Searching for the best lower bound from a fixed number of operators: one Be–O σ bond and one unpaired electron of BeO⁺ at 1.70 Å

BeO⁺, with its nuclei 1.70 Å apart along z. We keep 3 electrons in 3 localized ROHF/cc-pVDZ orbitals of the doublet, and freeze the other 8. Filled in the mean field: 1 = σ(Be–O). Half filled: 2 = p(O). Empty: 3 = σ*(Be–O).

Let a_p and b_p remove an up and a down electron from orbital p, and E_pq = a_p†a_q + b_p†b_q. Then H = Σ h_pq E_pq + ½ Σ (pq|rs) (E_pq E_rs − δ_qr E_ps) is defined by these rounded integrals, with h_pq = h_qp and (pq|rs) = (qp|rs) = (rs|pq). Any others are set to zero. That can drop small repulsion integrals. With that and the rounding, this H is only a model of the active space. Energies are in millihartree.
h11 = −2451, h22 = −2059, h33 = −1349, h13 = 318
(11|11) = 762, (11|22) = 646, (11|33) = 528, (22|22) = 773, (22|33) = 467, (33|33) = 425
(12|12) = 69, (13|13) = 128, (23|23) = 22
(11|13) = −157, (22|13) = −172, (33|13) = −65
(12|23) = −23

E₀ is the lowest energy of this finite-basis H for 3 electrons with total spin 1/2. ⟨H⟩ is linear in the moments γ_pq = ⟨E_pq⟩ and Γ(pq|rs) = ⟨E_pq E_rs⟩ − δ_qr γ_ps, the spin-free one- and two-electron reduced density matrices (RDMs). As H is real, we can take the state to be real, with γ_pq = γ_qp and Γ(pq|rs) = Γ(rs|pq) = Γ(qp|sr). Minimizing ⟨H⟩ over all values of the moments that meet a chosen set of necessary conditions is a semidefinite program, and gives a lower bound (the variational 2-RDM method, or bootstrap).

Our operators are the excitations E_pq, the triplet excitations M_pq = √6 b_p†a_q, the singlet pairs S_pq = b_q a_p + b_p a_q, the triplet pairs T_pq = √6 a_q a_p, the hole pairs S† and T†, and c_p = √2 a_p and c†. The square roots only clear fractions. Averaging a state over all directions of its spin leaves γ and Γ unchanged, so we always do so, for trial states too. Then γ and Γ determine the averages of our operators' products. Normal ordering gives
⟨E_pq†E_rs⟩ = δ_pr γ_qs + Γ(qp|rs)
⟨M_pq†M_rs⟩ = 3δ_pr γ_qs − Γ(qp|rs) − 2Γ(qs|rp)
⟨S_pq†S_rs⟩ = Γ(pr|qs) + Γ(ps|qr)
For holes, add 2δ_pq w_rs + 2δ_rs w_pq − δ_ps w_rq − δ_rq w_ps to each Γ(pq|rs), where w = δ − γ.

The N-representability conditions that we impose are:
- Sum rules, two for the number of electrons and one for the total spin: R = Σ γ_pp − 3, R_pq = Σ_r Γ(pq|rr) − 2γ_pq and V = Σ Γ(pq|qp) are zero.
- Box bounds: 0 ≤ γ_pp ≤ 2, 0 ≤ Γ(pp|qq) ≤ 4, and any other γ is within ±1 and Γ within ±2.
- ⟨A†A⟩ ≥ 0 for each single operator A above.
- The square O†O has ⟨O†O⟩ ≥ 0 for every real combination O of the operators in a chosen basis, so that their moment matrix ⟨A†B⟩ is positive semidefinite. It has a block for each type of operator, and the constant 1 counts as type E. Complete blocks give the P (S, T), Q (S†, T†) and G (E, M) conditions.

This H is small enough to diagonalize, so we do that first. To make a trial state, we take the main kets of the exact lowest state, and optimize and round their amplitudes. This trial state, which we don't normalize, gives an upper bound. In its kets, pq creates the singlet pair a_p†b_q† + a_q†b_p†, pp creates a_p†b_p†, and a lone p creates a_p†.
ψ = 200|11 2⟩ − 17|33 2⟩ − 6|23 1⟩
Its energy is U ≈ −4987.872, and its correlation energy, counted from its first ket, is 11.9. The orbitals hold 1.98, 1.00 and 0.02 electrons. By the gap we mean U minus the lower bound, and by a gain or loss a rise or fall of the lower bound. We also solve with complete blocks beforehand, and use that bound and E₀ to judge our progress and decide when to stop.

We start with an empty basis. The bound is then −6034.

We may add 8 operators, and want the smallest gap. We first choose them greedily. At each step we look for single operators or small groups that would rule out the current minimizer, and shortlist them, mainly by cheap estimates that use ψ. We try each candidate by solving again, and keep the one that raises the bound most per operator. Those that we show or work through are picked afterwards: the winner, and a sample that favours large gains and violations. Choices are made before rounding, and ties or very near ties are broken arbitrarily. Gains, losses and computed bounds follow from the rounded gaps, so a very small gain or loss shows as zero. Moments, matrix entries, weights and other diagnostics are each rounded from unrounded values, so they can disagree in the last digits, or show as zero when small. Numbers are computed in floating point unless they are called proved. Proved bounds are rounded outwards, and the windows between them come from the printed numbers, as do percentages. By the minimizer we mean the optimal moments, taken near their analytic centre if they aren't unique.

The dual solution is a certificate: it writes ⟨H⟩ as the bound plus nonnegative terms, such as weighted squares. A term's slack is its value in ψ, so the slacks add up to the gap and show where the bound, or ψ, falls short. In a tight certificate, an operator's square can therefore have a large weight only if the operator nearly annihilates ψ. A certificate's split into squares isn't unique, so squares that we quote in different places can come from different splits. In tables, O combines the new operators, and perhaps some already in the basis, so that its square has a negative average at the minimizer.

Step 1. The gap is 1046. We try 22 candidates, and show 10.
Terms with most slack, taking at most one from each block: 186(2 + Γ(13|33)) has 371; 128(2 + Γ(13|13)) has 234.
The off-diagonal moments that lower the minimizer's energy most, relative to ψ, are Γ(13|22) = 2 (0.03 in ψ; coefficient −344 in ⟨H⟩, counting every term with this moment), γ13 = −1 (0.03 in ψ; coefficient 636 in ⟨H⟩), Γ(13|13) = −2 (−0.17 in ψ; coefficient 128 in ⟨H⟩) and Γ(12|12) = −2 (0.00 in ψ; coefficient 69 in ⟨H⟩).
add | O | ⟨O†O⟩ | in ψ | gain
M12, M23 | M12 + M23 | −12 | <0.1 | 92
M13, M31 | M13 − 0.6 M31 | −5.0 | 1.6 | 245
M13, M33 | M13 − M33 | −12 | <0.1 | 376
M21, M23 | M23 + 0.8 M21 | −12 | 1.9 | 142
S11, S13, S22, S33 | S33 + 0.7 S11 + 0.6 S13 + 0.6 S22 | −17 | 1.5 | 887
S11, S13, S33 | S13 + S33 + 0.7 S11 | −17 | 1.6 | 626
S11, S22, S33 | S22 + S33 + 0.7 S11 | −17 | 1.5 | 411
S13, S33 | S13 + S33 | −8.0 | 0.02 | 376
S11†, S22†, S33† | S11† + S22† + 0.7 S33† | −17 | 1.5 | 423
S11†, S33† | S11† + 0.6 S33† | −3.4 | 1.1 | 242
We keep S11, S13, S22 and S33. To see why S33 and S11 go together, note that S33|33 2⟩ = S11|11 2⟩. These kets have amplitudes −17 and 200 in ψ, so they cancel in S33 + 0.085 S11. Its square averages to 0 in ψ, against 0.029 for S33 alone. The new certificate has S11 in the square of S33 + 0.54 S22 + 0.21 S11 + 0.15 S13, with weight 152, and its cross terms with S11 supply all of the coefficient 128 of Γ(13|13) in ⟨H⟩.

Step 2. The gap is 159.2. We try 22 candidates, and show 9.
Terms with most slack: 46(2 − Γ(12|23)) has 90; 29(1 − γ13) has 28; 11(2 − Γ(13|22)) has 22.
The minimizer has Γ(13|22) = 2 (0.03 in ψ; coefficient −344 in ⟨H⟩), Γ(12|23) = 2 (0.03 in ψ; coefficient −46 in ⟨H⟩), Γ(11|22) = 1.95, Γ(12|21) = −0.98, Γ(22|33) = 0 and Γ(23|32) = 0. For O = S23 − 0.9 S12,
⟨O†O⟩ = [Γ(22|33) + Γ(23|32)] + 0.81[Γ(11|22) + Γ(12|21)] − 1.8[Γ(12|23) + Γ(13|22)] = 0.00 + 0.79 − 7.20 = −6.41, against 0.70 in ψ.
Adding S12 and S23 would constrain Γ(12|23) and Γ(13|22), whose box-bound terms have slack 90 + 22 = 112. They gain 102.7, though neither helps alone.
Other candidates:
add | O | ⟨O†O⟩ | in ψ | gain
E11, E13 | E13 − 0.2 E11 | −0.24 | 0.15 | 22.6
E13, E22 | E13 − 0.8 E22 | −2.5 | 0.61 | 49.2
E21, E23 | E23 − 0.9 E21 | −4.6 | 0.70 | 129.3
M12, M32 | M12 + 0.8 M32 | −7.6 | 1.8 | 70.7
M13, M22 | M13 + 0.8 M22 | −7.7 | 1.8 | 127.1
M31, M33 | M33 − 0.4 M31 | −1.5 | 0.89 | 47.2
S12†, S23† | S12† − 0.9 S23† | −4.6 | 0.75 | 131.3
T12†, T23† | T12† − 0.6 T23† | −2.5 | 1.0 | 113.4
We keep S12† and S23†. The new certificate has S23† in the square of S12† − 0.19 S23†, with weight 124, and its cross terms with S23† supply all of the coefficient −46 of Γ(12|23) in ⟨H⟩.

Step 3. The gap is 27.90. We try 22 candidates, and show 8.
Slack in each block or other part of the certificate, leaving out any that rounds to zero: box bounds 7.0, single operators 3.8, S 13.5, S† 3.6.
Terms with most slack: the square of S22 + 0.81 S33 − 0.29 S13 + 0.28 S11 with weight 81 has 13; 6.0(1 − γ13) has 6; the square of S12† − 0.19 S23† with weight 124 has 3.6.
(a) The minimizer has Γ(13|22) = 1.92 (0.03 in ψ; coefficient −344 in ⟨H⟩), γ22 = 1.00, γ33 = 0.04, Γ(13|31) = −0.03 and Γ(22|22) = 0.04. For O = E13 − 0.8 E22,
⟨O†O⟩ = [γ33 + Γ(13|31)] + 0.64[γ22 + Γ(22|22)] − 1.6Γ(13|22) = 0.01 + 0.67 − 3.07 = −2.39, against 0.61 in ψ.
Adding E13 and E22 gains 5.45.
(b) The minimizer has Γ(11|22) = 1.96, Γ(12|21) = −0.97, Γ(12|23) = −0.75, Γ(22|33) = 0 and Γ(23|32) = 0. For O = M12 + 0.6 M32,
⟨O†O⟩ = [3γ22 − 2Γ(11|22) − Γ(12|21)] + 0.36[3γ22 − 2Γ(22|33) − Γ(23|32)] − 1.2[Γ(12|23) + 2Γ(13|22)] = 0.05 + 1.08 − 3.71 = −2.58, against 1.0 in ψ.
Adding M12 and M32 gains 5.39.
(c) For O = E12 + 0.5 E32,
⟨O†O⟩ = [γ22 + Γ(12|21)] + 0.25[γ22 + Γ(23|32)] + Γ(12|23) = 0.03 + 0.25 − 0.75 = −0.47, against 0.29 in ψ.
Adding E12 and E32 gains 3.35.
Gains from other candidates: the constant and E13 → 5.41; M11 and M13 → 5.23; S12 and S23 → 6.99; S11† and S22† → 9.17; c1† and c3† → 4.27.
We keep S11† and S22†. Since S11† puts an electron into the nearly full σ(Be–O), it nearly annihilates ψ, and its square averages to only 0.029 there. The new certificate has S11† in the square of S11† + 0.14 S22†, with weight 106, and its cross terms with S11† supply 61 of the coefficient 69 of Γ(12|12) in ⟨H⟩.

With 8 operators added, the bound is −5006.60 and the gap is 18.73.

Later choices can make earlier ones redundant, so we next try swaps. We take out each of the added operators in turn, try up to 20 likely others in its place, and list the best of them. For up to seven rounds we make the best swap, unless it gains very little. After the first round, a table may show only the best swap and a random sample of the others.

Swap 1. The gap is 18.73.
Slack by part: box bounds 5.8, single operators 1.7, S 5.0, S† 6.2.
take out | gap without it | put in | gap then
S11 | 283.7 | S33† | 43.7
S13 | 474 | S13† | 344
S22 | 154.8 | S13† | 57.8
S33 | 626 | S33† | 343
S11† | 27.90 | S13† | 27.90
S12† | 146.3 | S13† | 100.0
S22† | 27.90 | S33† | 21.25
S23† | 146.3 | S13† | 100.0
These swaps would gain very little, if anything, so we stop.

A greedy search favours the blocks that it has already opened. So for each block that lacks more than 3 operators at the start, we also try filling it first, and using the others only once it stops gaining. In both stages we undo any last steps that gain little per operator. These are the operators picked, with the gap after each:
Block E first: E13, E31 and E33 → 440; E12, E21 and E23 → 125.8; E22 → 73.1; E32 → 21.33.
Block M first: M13 and M33 → 670; M31 → 425; M22 → 289.5; M12, M21 and M23 → 59.2; M32 → 12.08.
Block S first: S11, S13, S22 and S33 → 159.2; S12 and S23 → 56.5; T12 and T23 → 18.01.
Block S† first: S11†, S22† and S33† → 623; S13† → 326; S12† and S23† → 179.0; S13 and S33 → 8.18.
We also try a beam search, with a tighter shortlist. It extends each basis by only its most promising candidates, and keeps the best four such bases of each size, counting those with equal gaps as one. It picks these, with the gap after each: S11†, S22† and S33† → 623; S13† → 326; M13, M22 and M33 → 11.71; M31 → 1.727.

We can also work downwards, by completing blocks and then repeatedly dropping the new operators that the certificate needs least, until few enough are left:
blocks completed | new operators | gap with them all | left after pruning | gap
M | 9 | 11.61 | M12, M13, M21, M22, M23, M31, M32, M33 | 12.08
all | 43 | 0.724 | M13, M22, M31, S12†, S13†, S22†, S23†, S33† | 340
We also try completing block E, but even that doesn't beat the greedy choice, so we don't prune it.

The best choice that we kept is M13, M22, M31, M33, S11†, S13†, S22† and S33†, with a gap of 1.727 against the greedy 18.73. It has 2 operators in common with the greedy choice.

Completing every block, which gives all of P, Q and G, would leave a gap of 0.724. Adding the T1 and T2 conditions as well, ⟨O†O + OO†⟩ ≥ 0 for every cubic O, would leave 0.097.

For a proof in whole numbers, we take the conditions that we chose, and leave out operators or split blocks wherever that loses little. We then search for whole numbers near their sum-of-squares certificate for 40⟨H⟩, by lattice reduction and simulated annealing, having found nothing good enough for 4⟨H⟩, 10⟨H⟩ or 20⟨H⟩. Each Gram matrix Z below is given by its lower triangle. It is positive semidefinite, since in Gaussian elimination every pivot is positive, and so Σ Z_AB ⟨A†B⟩ ≥ 0.

M13: 9939
M33: −1280 852
M31: −820 98 68
M22: 501 −58 −41 26
Pivots: 9939, 687, 0.26, 0.06

S13†: 14479
S22†: −460 3563
S11†: 70 690 199
S33†: 137 220 50 16
Pivots: 14479, 3548, 64, 0.03

Single squares, with |O|² = O†O: 463|M11|² + 2112|S12†|²
Sum rules: −50432 R + 15907 R11 − 12840 R13 + 7821 R22 + 10700 R33 + 324 V
Subtract the averages of all these from 40⟨H⟩. For example, these coefficients of 40⟨H⟩ split as follows:
γ13: 25440 = 588 (M) − 828 (S†) + 25680 (sum rules)
Γ(11|13): −12560 = 280 (S†) − 12840 (sum rules)
Γ(12|21): 2760 = 2112 (single squares) + 648 (sum rules)
Γ(13|13): 5120 = 4920 (M) + 200 (S†)
Γ(13|22): −13760 = −920 (M) − 12840 (sum rules)
The remainder is −199590 + 42γ33 + 48Γ(11|33) + 267Γ(22|22) + 43Γ(22|33), which by the box bounds is at least −199590.
So E₀ ≥ −199590/40. The computed bound was −4989.599, so this shorter proof gives up 0.151.

With the trial state, we have proved −4989.750 ≤ E₀ ≤ −4987.871, a window of 1.879, or 16% of ψ's correlation energy. Our earlier diagonalization gave E₀ ≈ −4987.969, so the lower bound is off by 1.781 and the upper by 0.098.